An electron in a tetragonal nanocrystal with 16 facets

In nm, the crystal is cut out by x + z ≤ 4 and x + y + z ≤ 5, with their images under all sign changes and the exchange of x and y. Bound the lowest eigenvalue λ of the continuum −∇² with hard walls, and the confinement energy 38.1λ/m meV for an effective mass of m = 0.1 electron masses.

Bounds are rounded outwards (lower ones down, upper ones up). Gaps, percentages and energies in meV come from the printed bounds.

facet | copies | corners | area | distance from (0, 0, 0) | copies×area/distance
x + z = 4 | 8 | (4, −1, 0), (4, 1, 0), (1, 1, 3), (0, 0, 4), (1, −1, 3) | 7√2 | 2√2 | 28
x + y + z = 5 | 8 | (4, 1, 0), (1, 4, 0), (1, 1, 3) | 9√3/2 | 5√3/3 | 108/5

The volume is 224/3 + 60 = 404/3, and a ball of that volume has a lower level (Faber–Krahn), so λ ≥ 0.9761. A trial state that is constant on scaled copies of the surface gives λ ≤ π²Σ(area/distance)/(3×volume) ≈ π²×49.600/(3×134.67), at most 1.212.

The section at height z or −z has the area S = 46 − 20z + 2z² for 0 ≤ z ≤ 3 and 64 − 32z + 4z² for 3 ≤ z ≤ 4. By Faber–Krahn in the plane it costs at least V = (2.4048255…)²π/S, so the lowest level of −f″ + Vf is a lower bound. With each slab's least V, integrate −f″ + Vf = 0.86f downwards from f(4) = 0:

down to z | largest S | V ≥ | −f′/f
3.75 | 0.2500 | 72.6 | 8.72
3.5 | 1.000 | 18.1 | 4.54
3.25 | 2.250 | 8.07 | 3.07
3 | 4.000 | 4.54 | 2.29
2.75 | 6.125 | 2.96 | 1.80
2.5 | 8.500 | 2.13 | 1.47
2.25 | 11.13 | 1.63 | 1.22
2 | 14.00 | 1.29 | 1.02
1.75 | 17.13 | 1.06 | 0.851
1.5 | 20.50 | 0.886 | 0.707
1.25 | 24.125 | 0.753 | 0.578
1 | 28.00 | 0.648 | 0.458
0.75 | 32.13 | 0.565 | 0.344
0.5 | 36.50 | 0.497 | 0.233
0.25 | 41.13 | 0.441 | 0.120
0 | 46.00 | 0.394 | 0.0024

With no node and f still growing at the middle, λ ≥ 0.86. Among states even under x → −x, y → −y and z → −z, Liu's Crouzeix–Raviart bound (9700 faces) puts the first two levels above 0.991 and 2.77. Given the second, Lehmann–Goerisch turns each Ritz upper bound into a lower one, here with polynomials on 79 tetrahedra:

degree | functions | lower | upper | gap/upper | time
2 | 110 | 1.035 | 1.052 | 1.6% | 30 ms
3 | 364 | 1.0409 | 1.0421 | 0.12% | 70 ms
4 | 856 | 1.04131 | 1.04158 | 0.026% | 0.1 s
6 | 2870 | 1.041423 | 1.041467 | 0.0042% | 0.7 s

With 1.041423 ≤ λ ≤ 1.041467, the energy is 396.782 to 396.799 meV, of which Faber–Krahn proves 94% and the slices 83%. The lowest level that is odd under x → −x lies in [2.06561, 2.06627], by the same method, so it is 390.19 to 390.47 meV higher. The lowest level that is odd under z → −z lies in [2.20431, 2.20531], by the same method, so it is 443.04 to 443.45 meV higher.